An organic radical with 9 nuclei, in a field

An electron spin 1/2 has H = 200 Sᶻ + Σ A S·I (model values, MHz) with 3 × ¹⁹F (I = 1/2, A = 3), 4 × ²H (I = 1, A = 1), 1 × ¹H (I = 1/2, A = −10) and 1 × ¹⁴N (I = 1, A = −24). Bound the lowest energy E at M = Sᶻ + Σ Iᶻ = −11/2, 1/2 and 7/2.

Bounds are rounded outwards (lower ones down, upper ones up), and the pieces' minima and the coefficients in Hψ/ψ are rounded down. Gains and percentages come from the printed bounds.

A star of bonds has no sign problem, so by Perron–Frobenius each group's total spin K is maximal in the lowest state, K = (3/2, 4, 1/2, 1). Give each a piece A S·K + βSᶻ − μm, with m = Sᶻ + Kᶻ. These sum to H − μM if Σβ = 200 + 3μ, and then E ≥ μM + the sum of their minima. Their lower Breit–Rabi levels are −A/4 − μm − ½√(A²(K+½)² + 2Aβm + β²), or AK/2 ± β/2 − μm in the stretched states m = ±(K+½). With μ = 0, β = (130, 70, 0, 0) gives E ≥ −67.301 − 37.028 − 2.500 − 12.000 = −118.829 at every M.

Barta's bound is E ≥ min Hψ/ψ for any ψ > 0, with the off-diagonal elements made negative. View a group as 2K qubits with n up, and take ψ = Π zⁿ. To the diagonal energy, flip-flops add −Σ|A|z(2K − n)/2 with the electron up, and −Σ|A|n/(2z) with it down.

M = −11/2. The basis state Sᶻ = −1/2, Kᶻ = (1/2, −4, −1/2, −1) gives E ≤ −(200 + 3×1/2 − 1×4 + 10×1/2 + 24×1)/2 = −113.25. With μ = −1.5 the minima are:
  A = 3, β = 197.82, at m = 0: −0.75 − ½√(6² + 197.82²) ≥ −99.706
  A = 1, β = 4.5, at m = −9/2 (stretched): 2 − 2.25 − 6.75 ≥ −7.000
  A = −10, β = −2.65, at m = −1 (stretched): −2.5 + 1.325 − 1.5 ≥ −2.675
  A = −24, β = −4.17, at m = −1/2: 6 − 0.75 − ½√(36² − 100.08 + 4.17²) ≥ −12.167
So E ≥ −99.706 − 7.000 − 2.675 − 12.167 + 8.25 = −113.298. With z = (43.37, 0.4833, 0.7651, 0.8867), Hψ/ψ is at least:
  electron up, Σn = 1: −111.955 + 66.555n₁ + 0.741n₂ − 1.175n₃ − 1.36n₄, least at (0, 0, 0, 1): −113.315
  electron down, Σn = 2: −110.25 − 1.535n₁ − 1.535n₂ − 1.536n₃ − 1.534n₄, least at (1, 0, 1, 0): −113.321
So E ≥ −113.321 by Barta. Diagonalizing 13 states certifies [−113.295475, −113.295474], with ⟨Kᶻ⟩ ≈ (0.50, −4.00, −0.50, −1.00).

M = 1/2. The basis state Sᶻ = −1/2, Kᶻ = (3/2, 1, −1/2, −1) gives E ≤ −(200 + 3×3/2 + 1×1 + 10×1/2 + 24×1)/2 = −117.25. With μ = −0.5 the minima are:
  A = 3, β = 108.03, at m = 1: −0.75 + 0.5 − ½√(6² + 648.18 + 108.03²) ≥ −55.826
  A = 1, β = 92.88, at m = −1/2: −0.25 − 0.25 − ½√(4.5² − 92.88 + 92.88²) ≥ −46.745
  A = −10, β = −0.95, at m = −1 (stretched): −2.5 + 0.475 − 0.5 ≥ −2.525
  A = −24, β = −1.46, at m = −3/2 (stretched): −12 + 0.73 − 0.75 ≥ −12.020
So E ≥ −55.826 − 46.745 − 2.525 − 12.020 − 0.25 = −117.366. With z = (29.8, 33.3, 1, 1), Hψ/ψ is at least:
  electron up, Σn = 7: −186.05 + 46.2n₁ + 17.15n₂, least at (0, 4, 1, 2): −117.45
  electron down, Σn = 8: −110.25 − 1.551n₁ − 0.516n₂, least at (3, 5, 0, 0): −117.483
So E ≥ −117.483 by Barta. Diagonalizing 48 states certifies [−117.307420, −117.307419], with ⟨Kᶻ⟩ ≈ (1.50, 1.00, −0.50, −1.00).

M = 7/2. The basis state Sᶻ = −1/2, Kᶻ = (3/2, 4, −1/2, −1) gives E ≤ −(200 + 3×3/2 + 1×4 + 10×1/2 + 24×1)/2 = −118.75. With μ = −0.48 the minima are:
  A = 3, β = 127.16, at m = 1: −0.75 + 0.48 − ½√(6² + 762.96 + 127.16²) ≥ −65.402
  A = 1, β = 73.7, at m = 5/2: −0.25 + 1.2 − ½√(4.5² + 368.5 + 73.7²) ≥ −37.196
  A = −10, β = −0.9, at m = −1 (stretched): −2.5 + 0.45 − 0.48 ≥ −2.530
  A = −24, β = −1.4, at m = −3/2 (stretched): −12 + 0.7 − 0.72 ≥ −12.020
So E ≥ −65.402 − 37.196 − 2.530 − 12.020 − 1.68 = −118.828. With z = (34, 97, 1, 1), Hψ/ψ is at least:
  electron up, Σn = 10: −459.75 + 52.5n₁ + 49n₂, least at (0, 7, 1, 2): −116.75
  electron down, Σn = 11: −110.25 − 1.545n₁ − 0.506n₂, least at (3, 8, 0, 0): −118.933
So E ≥ −118.933 by Barta. Diagonalizing 35 states certifies [−118.791572, −118.791571], with ⟨Kᶻ⟩ ≈ (1.50, 4.00, −0.50, −1.00).

Each bound's distance from the upper end of E's enclosure, relative to that end's gain below the basis state. The last two bounds optimize a log ψ that is quadratic in the n's:
M | gain | pieces | Barta | quadratic, lower | quadratic, upper
−11/2 | 0.045474 | 5.6% | 56% | −113.295476 (<0.01%) | −113.295474 (<0.01%)
1/2 | 0.057419 | 102% | 306% | −117.3143 (12%) | −117.307408 (0.019%)
7/2 | 0.041571 | 88% | 340% | −118.791574 (<0.01%) | −118.791571 (<0.01%)